50 spins with all-to-all anisotropic exchange: bounds from sums of squares

50 spins ½ in a fully symmetric state have ferromagnetic couplings along x and ferromagnetic ones along y, in a field (0, 0, 50). On the 51 states of S = 25, with [S_x, S_y] = iS_z,
H = −S_x² − 3 S_y² − 50 S_z.
Bound the lowest eigenvalue E.

Bounds are rounded outwards (lower ones down, upper ones up). Gaps and percentages come from the printed numbers, unless stated otherwise.

A coherent state along the unit vector n has ⟨S_x²⟩ = 612.5 n_x² + 12.5, so ⟨H⟩ = −612.5 n_x² − 1837.5 n_y² − 1250 n_z − 50. At n = (0, √0.8844, 0.34), E ≤ −2100.085. At the unrounded minimum the curvatures of ⟨H⟩/S are 98.000 and 129.99, so harmonic fluctuations would lower its −2100.0850 by (√129.99 − √98.000)²/4, to −2100.6489 (uncertified). With m the projection on the unrounded best n, the states m = 24 and 23 lie 114 and 224 above m = 25, and |⟨25|H|23⟩| ≈ 11.4. Mixing m ≥ 23 gives E ≤ −2100.6683, m ≥ 21 gives E ≤ −2100.6756 and m ≥ 17 gives E ≤ −2100.6757.

Berezin–Lieb. H is an integral over coherent-state projectors, which resolve the identity, of a function found by S_x → 26 n_x and S_x² → 26·26.5 n_x² − 13. So E is at least that function's minimum on the sphere. The function is −689 n_x² − 2067 n_y² − 1300 n_z + 52. Adding 2067 (n² − 1) and completing squares, E ≥ 52 − 2067 − 650²/2067 ≥ −2219.403.

Real squares. Adding 3 times the Casimir S_x² + S_y² + S_z² = 650 gives H + 1950 = 2 S_x² + 3 S_z² − 50 S_z. Completing each square, E ≥ −1950 − 25²/3 ≥ −2158.334. Equality would need the sharp values S_x = 0 and S_z ≈ 8.33, against ΔS_x ΔS_y ≥ |⟨S_z⟩|/2 ≈ 4.165.

Complex squares are positive too, and bring in the commutators:
A = 2.0002 S_x + 0.02 iS_y, A†A = 4.00080004 S_x² + 0.0004 S_y² − 0.040004 S_z,
B = 3.0002 S_z − 24.99, B†B = 9.00120004 S_z² − 149.949996 S_z + 624.5001.
With 3.0002 times the Casimir,
H + 1950.13 = 2.0002 S_x² + 0.0002 S_y² + 3.0002 S_z² − 50 S_z = A†A/2.0002 + B†B/3.0002 + r S_y² − 24.99²/3.0002,
where r = 0.0002 − 0.02²/2.0002 ≈ 2.0×10⁻⁸ > 0. So E ≥ −1950.13 − 24.99²/3.0002 ≥ −2158.283.

Diagonalization gives E ≤ −2100.675785, which is about 0.591 below the best coherent state's −2100.0850. Gaps are shares of that 0.591. The ground state's unrounded moments give ⟨A†A/2.0002⟩ ≈ 29, ⟨B†B/3.0002⟩ ≈ 29 and ⟨r S_y²⟩ ≈ 1.1×10⁻⁵. The harmonic estimate is too high by 4.5%. The best sums of squares of polynomials of degree d in the spin give these bounds, beside the (uncertified) moments of their dual solutions. Each row has its own certificate, which isn't printed, so d = 1 can beat the rounded squares above.
d | operators | E ≥ | gap | ⟨S_x²⟩ | ⟨S_y²⟩ | ⟨S_z²⟩ | ⟨S_z⟩ | time
1 | 4 | −2158.273544 | 9746% | 0.03 | 580.57 | 69.40 | 8.33 | 20 ms
2 | 9 | −2100.678385 | 0.44% | 14.47 | 554.08 | 81.46 | 8.48 | 80 ms
3 | 16 | −2100.675794 | 0.0015% | 14.45 | 554.07 | 81.48 | 8.48 | 0.2 s
exact | – | −2100.675786 | – | 14.45 | 554.07 | 81.48 | 8.48 | –

For other spins, with the linear terms multiplied by S/25, the energy, that scale and each method's gap are below. The row S = 25 uses the figures above, and the others unrounded ones.
S | E ≤ | scale | Berezin–Lieb | real squares | d = 1 | d = 2
6 | −124.226 | 0.136 | 22466% | 10154% | 10116% | 7.8%
25/2 | −529.544 | 0.291 | 20821% | 9878% | 9859% | 1.3%
25 | −2100.675 | 0.591 | 20089% | 9756% | 9746% | 0.44%
50 | −8367.939 | 1.19 | 19746% | 9704% | 9699% | 0.19%
100 | −33402.469 | 2.39 | 19572% | 9677% | 9674% | 0.086%